Driven Jaynes–Cummings model: lowest level of a sector

A doublet (σz = ±1, σ₊ = σ₋† = |↑⟩⟨↓|) couples to an untruncated oscillator a. In units of a's quantum,
H = a†a + 0.25σz + 0.8(aσ₊ + a†σ₋) + 0.25(σ₊ + σ₋).
Enclose the lowest energy E among the states that H connects to |0,↓⟩ (no quanta).

Bounds are rounded outwards (lower ones down, upper ones up). Gaps, misses and percentage errors come from the printed numbers.

aσ₊ annihilates |0,↓⟩, and σ₊ and a†σ₋ alternately generate |0,↓⟩, |0,↑⟩, |1,↓⟩, |1,↑⟩, |2,↓⟩, …. In this chain d(n) = ⟨n|H|n⟩ and β(n) = ⟨n−1|H|n⟩², counting sites from 0.
|j,↓⟩: d(2j) = j − 0.25, β(2j) = 0.64j.
|j,↑⟩: d(2j+1) = j + 0.25, β(2j+1) = 0.0625.
Thus d = −0.25, 0.25, 0.75, 1.25, 1.75, 2.25, 2.75, 3.25, … and β = 0, 0.0625, 0.64, 0.0625, 1.28, 0.0625, 1.92, 0.0625, ….

For any weight q > 0, a link can lower the energy by at most qψ(n)² + (β/q)ψ(n−1)², by a completed square. So H ≥ diag R, with R(n) = d(n) − q(n) − β(n+1)/q(n+1) and q(0) = 0. The weights q(2j) = j and q(2j+1) = 0.2 give
R(2j) = j − 0.25 − j − 0.3125 = −0.5625,
R(2j+1) = j + 0.25 − 0.2 − 0.64 = j − 0.59.
So R = −0.5625, −0.59, −0.5625, 0.41, −0.5625, … and E ≥ R(1) = −0.59.

Now keep sites 0 to 4 exact. For the tail, q(2j) = 0.625j and q(2j+1) = 0.625 give
R(2j) = j − 0.25 − 0.625j − 0.1 = 0.375j − 0.35,
R(2j+1) = j + 0.25 − 0.625 − 1.024 = j − 1.399.
Beyond site 4, R(n) ≥ R(5) = 0.601 ≥ x = −0.5147, so there the pivots of H − x, eliminated inwards by p(n) = d(n) − x − β(n+1)/p(n+1), are at least q(n). From q(5) = 0.625, rounding down:
p(4): 2.2647 − 0.0625/0.625 → 2.1647
p(3): 1.7647 − 1.28/2.1647 → 1.1733
p(2): 1.2647 − 0.0625/1.1733 → 1.2114
p(1): 0.7647 − 0.64/1.2114 → 0.2363
p(0): 0.2647 − 0.0625/0.2363 → 0.0002
All are positive, so E ≥ −0.5147. The state ψ = (47, −50, 33, −7, 3) has Σψ² = 5856 and Σdψ² = −552.25 + 625 + 816.75 + 61.25 + 15.75 = 966.5, and the links subtract 2(2350√0.0625 + 1650√0.64 + 231√0.0625 + 21√1.28) ≥ 3978.01, so ⟨H⟩ ≤ (966.5 − 3978.01)/5856 ≤ −0.5142.

The coupling lowers the level by S = d(0) − E ≈ 0.264. Each row is a separate certificate, whose pivots keep more digits than the worked ones.
last site kept | lower (pivots) | upper (chain cut there) | gap/S | time
1 | −0.88 | −0.35 | 2.0 | 2 ms
2 | −0.524 | −0.505 | 0.072 | 2 ms
3 | −0.5205 | −0.5112 | 0.035 | 2 ms
4 | −0.51458 | −0.51436 | 8.3e-4 | 2 ms
6 | −0.51442344 | −0.51442291 | 2.0e-6 | 2 ms
7 | −0.514423031 | −0.514422999 | 1.2e-7 | 3 ms

The bound −0.59 misses by 29% of S, of which 31% is ⟨R⟩ − R(1) and 69% the dropped squares. Uncertified, ⟨a†a⟩ ≈ 0.197 and ⟨σz⟩ ≈ −0.134.

Second-order perturbation theory about site 0 gives −0.25 − 0.0625/0.5 ≈ −0.3750, which is too high by 53% of S. Fourth order adds (0.0625/0.5²)(0.0625/0.5 − 0.64/1) ≈ −0.1288, and the sum, −0.5038, is too high by 4.0% of S.

With the couplings scaled by λ, new round weights, and the miss and S taken from each row's upper bound:
λ | bound from the least R | E | its miss/S
0.25 | −0.28125 | [−0.25834, −0.25833] | 275%
0.5 | −0.3125 | [−0.2906, −0.2905] | 54%
1.5 | −1.340 | [−0.909, −0.908] | 66%
2 | −2.44 | [−1.37, −1.36] | 97%
3 | −5.64 | [−2.47, −2.46] | 144%